Closed-form bounds for a C₁₄H₁₄ non-Kekulé diradical with one hexagon in the Hubbard model

The molecule is C₁₄H₁₄, with the SMILES [CH2]C(=C)C=CC=Cc1ccccc1[CH2]. Its 14 carbons, numbered in that order, have one π orbital each, and the 14 bonds are 1–2–3, 4–5–…–14, 2–4 and 8–13. The Hamiltonian is H = −t Σ hᵢⱼ + U Σ nᵢ↑nᵢ↓, where hᵢⱼ = Σσ (c†ᵢσ cⱼσ + h.c.) hops along a bond. Here t = 1 and U = 2.4, so energies are in units of t.

We bracket E₀, the lowest energy of this finite lattice model with 14 π electrons, from the bond graph and its spectrum. Working figures are rounded, while bounds come from interval arithmetic.

Bounds are rounded outwards (lower ones down, upper ones up), and working figures to the nearest. Gaps and percentages come from the printed bounds.

The graph is bipartite, with the eight atoms 1, 3, 4, 6, 8, 10, 12 and 14 on one sublattice and six on the other, so by Lieb's theorem the ground state has spin 1. Its adjacency matrix A has two zero eigenvalues, and the others are ±x, where y = x² solves y⁶ − 14y⁵ + 74y⁴ − 186y³ + 229y² − 124y + 19 = 0. So x = 2.2371, 1.9244, 1.5207, 1.2554, 1.0776 and 0.4922. Dropping the repulsion gives E₀ ≥ −2Σx ≥ −17.015.

At half filling the repulsion equals 1.2Σ(nᵢ − 1)². Shared equally among each atom's bonds, it leaves 14 dimers, whose lowest states are singlets at w/2 − √(w²/4 + 4), with w the mean of 2.4/degree over the two ends.

degrees | bonds | w | energy ≥
1 and 3 | 3 | 8/5 | −1.3541
2 and 2 | 6 | 6/5 | −1.4881
2 and 3 | 4 | 1 | −1.5616
3 and 3 | 1 | 4/5 | −1.6397

These add up to −20.8770, worse than dropping the repulsion. Give each atom all of its repulsion and half of each hop. Its d neighbours act as one orbital with hopping √d/2, so that star's lowest energy is 0.6 − √(0.36 + d). With three of degree 1, eight of degree 2 and three of degree 3, E₀ ≥ −3×0.5662 − 8×0.9363 − 3×1.2331 = −12.8883.

Langer and Mattis's bound splits H − 8.4 by spin, into two copies of Tσ + 0.6Σsᵢ(nᵢσ − ½), where Tσ is one spin's hopping and sᵢ = 2nᵢ,−σ − 1 = ±1 is conserved. With s the diagonal matrix of those signs, each is at least −½tr√(A² + 0.36 − 0.6(As + sA)). Changing sign on one sublattice reverses only the last term, so by concavity it can be dropped:
E₀ ≥ 8.4 − tr√(A² + 0.36) ≈ 8.4 − 2(2.3162 + 2.0158 + 1.6348 + 1.3914 + 1.2334 + 0.7761) − 2×0.6 = −11.5354, and the certified bound is E₀ ≥ −11.536.

For upper bounds, let the two spins fill the negative levels of −A with opposite staggered potentials ±Δ. At Δ = 0.6, with ω = √(x² + Δ²), each eigenvalue ±x contributes −x²/ω to the hopping energy and Δ/ω to the total staggered moment.

x | eigenvalues | ω | x²/ω | Δ/ω
2.2371 | 2 | 2.316 | 2.161 | 0.259
1.9244 | 2 | 2.016 | 1.837 | 0.298
1.5207 | 2 | 1.635 | 1.414 | 0.367
1.2554 | 2 | 1.391 | 1.133 | 0.431
1.0776 | 2 | 1.233 | 0.942 | 0.487
0.4922 | 2 | 0.776 | 0.312 | 0.773
0.0000 | 2 | 0.600 | 0.000 | 1.000

The hopping energy is −15.598, and the moment per atom is m = 0.5164. Each atom's double occupancy is (1 − mᵢ²)/4, and uneven moments only lower the total, so this spin-density wave's repulsion is at most 8.4(1 − m²) ≈ 6.160, and E₀ ≤ −9.437. A self-consistent unrestricted determinant reaches −9.586, with |n↑ − n↓| = 0.77 (1, 3), 0.75 (14), 0.54 (4), 0.50 (7), 0.47 (5), 0.46 (6), 0.43 (12), 0.41 (9), 0.39 (10), 0.38 (11), 0.37 (2), 0.34 (8) and 0.33 (13) on the atoms in brackets.

A product of singlets puts the six-electron ground state on the hexagon {8, 9, 10, 11, 12, 13} (at most −4.9928) and the two-electron one on 2–3, 4–5 and 6–7 (1.2 − √5.44 = −1.1324 each), and leaves one electron on each of atoms 1 and 14. The other five bonds average to zero, so E₀ ≤ −8.389.

With the unrestricted determinant, −11.536 ≤ E₀ ≤ −9.586, a gap of 20% of that state's binding energy from separate atoms. Redoing the closed-form constructions at other U gives:

U | E₀ ≥ | ≤ spin-density wave | ≤ product of singlets | gap to the best of these
0.5 | −15.599 | −15.308 | −12.571 | 1.9%
1 | −14.343 | −13.629 | −11.285 | 5.2%
2 | −12.245 | −10.505 | −9.117 | 17%
4 | −9.258 | −6.436 | −6.153 | 44%
8 | −5.964 | −3.423 | −3.464 | 72%
16 | −3.333 | −1.740 | −1.798 | 85%